Temple and Schur bounds for Fe₂Mn as a triangle

Sites 1, 3 are Fe³⁺ (s = 5/2); site 2 is Mn³⁺ (s = 2). H = Σ J Sᵢ·Sⱼ over 3 bonds (model values, cm⁻¹):
J = 50 on 1–3
J = 12 on 1–2
J = 11 on 2–3
Bound E(S), the lowest energy of total spin S, and find the ground state's spin.

Bounds are rounded outwards (lower ones down, upper ones up), and the terms of Schur's sum are rounded up. Errors and differences come from the printed numbers.

With S(…) summing spins, H is H₀ = 50 S₁·S₃ + 11 S(1,3)·S₂ plus V = S₁·S₂. If S(1,3) has spin a, H₀ has Kambe's levels ε = 19.5 a(a+1) + 5.5 S(S+1) − 470.5. Also S₁·S₂ ≥ −2×(5/2 + 1) = −7.

By Weyl, a sector's nth level is at least its nth ε − 7; ρ is this bound for n = 2. Its first Kambe state has ⟨H⟩ = η ≥ E, where each bond of V adds J × projection factors × the dot product of the groups it joins. V's squared elements w to other states follow from 6j symbols, and only nonzero ones are listed. Temple gives E ≥ η − Σw/(ρ − η) if η < ρ. The Schur complement gives E ≥ L if L < ρ and Σ w/(ε − 7 − L) ≤ η − L.

S = 2, 5 multiplets: a = 0 at ε = −437.5, 1 at −398.5, 2 at −320.5, 3 at −203.5, …
  η = −437.5 + 0 = −437.5, and ρ = −405.5.
  To a = 1 at −398.5: w = 35/2 = 17.5
  Temple: E ≥ −437.5 − 17.5/32 ≥ −438.047.
  Schur: L = −438.038 works, as 17.5/32.538 ≤ 0.53784 ≤ 0.538.

S = 1, 3 multiplets: a = 1 at ε = −420.5, 2 at −342.5, 3 at −225.5.
  η = −420.5 + 1×(1/2)×(−3) = −422, and ρ = −349.5.
  To a = 2 at −342.5: w = 24/5 = 4.8
  Temple: E ≥ −422 − 4.8/72.5 ≥ −422.067.
  Schur: L = −422.067 works, as 4.8/72.567 ≤ 0.0662 ≤ 0.067.

Diagonalization certifies −437.95041 ≤ E(2) ≤ −437.95040. Errors from that upper end, relative to η − E ≈ −437.5 + 437.9504 = 0.4504, with Schur and Ritz keeping the lowest Kambe states exactly:
  Weyl: ≥ −444.5 (1454%)
  Temple: ≥ −438.047 (21%)
  1 state: ≥ −438.038 (19%), ≤ −437.5 (100%)
  2 states: ≥ −437.95047 (0.016%), ≤ −437.9493 (0.24%)
  3 states: ≥ −437.95041 (<0.01%), ≤ −437.95040 (<0.01%)
Second-order perturbation theory, −437.5 − 17.5/39 ≈ −437.9487, is too high by 0.38% of η − E.

For other spins Weyl gives E(3) ≥ −372.5 from a = 1, E(0) ≥ −360.5 from a = 2, E(4) ≥ −250.5 from a = 2, and no less for the rest. So S = 2 is lowest, by between −422.067 + 437.9504 = 15.8834 and −422 + 437.95041 = 15.95041 cm⁻¹.